The monomer–dimer gas on the maple-leaf lattice with two types of bond

The infinite maple-leaf lattice has sites A to F in each cell (r₁,r₂). With a bare letter meaning cell 0, the bonds of type 1 are the translates of A–B, A–C, A–F(0,−1), B–C, B–E(−1,0), C–D, D–E, D–F and E–F; those of type 2 are the translates of A–D, A–E(0,−1), B–D(−1,0), B–F(0,−1), C–E(−1,0) and C–F. Dimers cover bonds, no two sharing a site, with activity 3z on type 1 and z on type 2, where z = 1/2. Bound the pressure p = lim (ln Z)/N per site.

Bounds are rounded outwards (lower ones down, upper ones up). Gaps and percentages come from the printed numbers.

By Heilmann–Lieb the matching polynomial's roots are real, with squares x ≤ 4×10 = 40, as a path continues along bonds of total weight at most 10. So p is the mean of g(x) = ½ ln(1 + (1/2)x), whose derivatives alternate in sign. By Godsil, ⟨xᵏ⟩ counts closed walks of length 2k on the tree of self-avoiding paths, each outward step weighted by its activity over z.

From any site, the paths of 1, 2, … steps weigh 11, 92, 668, 4772, 33950, and the closed walks of 2, 4, … steps 11, 11² + 3×3×8 + 2×10 = 213, 11³ + 2×11×92 + 3×3×8² + 2×10² + 668 = 4799, then 116017 and 2922291.
With eight rings of 3 bonds per cell, of total weight 108, the mean first departs from that on the tree of all non-reversing paths at k = 3: 4907 − 6×108/6 = 4799.

For k = 0, 1, …, the moments mₖ = ⟨xᵏ⟩ begin 1, 11, 213, 4799, 116017, 2922291, 75625195, 1995081743. The means of (40 − x)xᵏ begin 29, 227, 3721, 75943, 1718389, 41266445.

A Gauss, Radau or Lobatto rule replaces the spectrum by a few weighted nodes with the same moments up to order K, fixing none, one or both ends of x's range as nodes. The others are the roots of a polynomial that is orthogonal under the weight which vanishes at those ends. The rule integrates a Hermite interpolant of g, whose remainder has one sign, so rules with a node at 0 give lower bounds and the others upper bounds.
K = 1: Lobatto gives (29/40) g(0) + (11/40) g(40), so p ≥ 0.418.
   Gauss gives g(11), so p ≤ 0.936.
K = 2: Radau gives (92/213) g(0) + (121/213) g(213/11), so p ≥ 0.672.
   Radau gives (841/933) g(227/29) + (92/933) g(40) ≈ 0.718 + 0.150, so p ≤ 0.868.
K = 3: Lobatto gives 0.3788 g(0) + 0.5866 g(3721/227) + 0.03461 g(40) ≈ 0 + 0.6508 + 0.0527, so p ≥ 0.703.
   Gauss, from the roots of 23x² − 614x + 1855, gives 0.6189 g(3.473) + 0.3811 g(23.22) ≈ 0.312 + 0.483, so p ≤ 0.795.
K = 4: Radau, from the roots of 371x² − 12700x + 84061, gives 0.2782 g(0) + 0.44405 g(8.969) + 0.27778 g(25.26) ≈ 0 + 0.3779 + 0.3628, so p ≥ 0.740.
   Radau, from the roots of 2819x² − 67884x + 169661, gives 0.5686 g(2.832) + 0.4195 g(21.25) + 0.01190 g(40) ≈ 0.251 + 0.515 + 0.018, so p ≤ 0.784.
K = 5: Lobatto, from the roots of 169661x² − 5374520x + 31339311, gives 0.2554 g(0) + 0.4251 g(7.705) + 0.3155 g(23.97) + 0.004032 g(40) ≈ 0 + 0.336 + 0.404 + 0.006, so p ≥ 0.746.
   Gauss, from the roots of 2923x³ − 122010x² + 1248273x − 1770350, gives 0.44738 g(1.6844) + 0.34004 g(13.582) + 0.21258 g(26.475) ≈ 0.137 + 0.349 + 0.282, so p ≤ 0.769.

Gaps are relative to the last row's midpoint, p ≈ 0.759, and K = 9 is skipped.
K | p ≥ | p ≤ | gap/p
6 | 0.754 | 0.766 | 1.6%
7 | 0.7557 | 0.7617 | 0.79%
8 | 0.7578 | 0.7610 | 0.42%
10 | 0.75881 | 0.75973 | 0.12%
11 | 0.75891 | 0.75942 | 0.067%
These rules and 11 exact moments took 0.3 s. The Mayer series begins 11/4 − 213/16 + 4799/48 − 116017/128 ≈ −817.0, with growing terms. Over a range of z, K = 8 gives:
z | p ≥ | p ≤
1/8 | 0.366282 | 0.366324
1/4 | 0.54350 | 0.54400
1/2 | 0.7578 | 0.7610
1 | 1.001 | 1.014
2 | 1.265 | 1.297
5 | 1.631 | 1.707

The covered share of the sites is ρ = ⟨zx/(1 + zx)⟩. Its derivatives in x alternate too, and the rules without the top node are Padé approximants. These are the first few.
ρ ≤ 11z/(1 + 11z) ≤ 0.8462
ρ ≥ 121z/(11 + 213z) ≥ 0.5148
ρ ≤ (253z + 1855z²)/(23 + 614z + 1855z²) ≤ 0.7437
ρ ≥ (4081z + 60677z²)/(371 + 12700z + 84061z²) ≥ 0.6204
ρ ≤ (32153z + 719511z² + 1770350z³)/(2923 + 122010z + 1248273z² + 1770350z³) ≤ 0.6986
K = 11 gives 0.6695 ≤ ρ ≤ 0.6726. The Bethe approximation, which ignores rings, gives p ≈ 0.7654, and that lies 0.79% of p above the upper bound.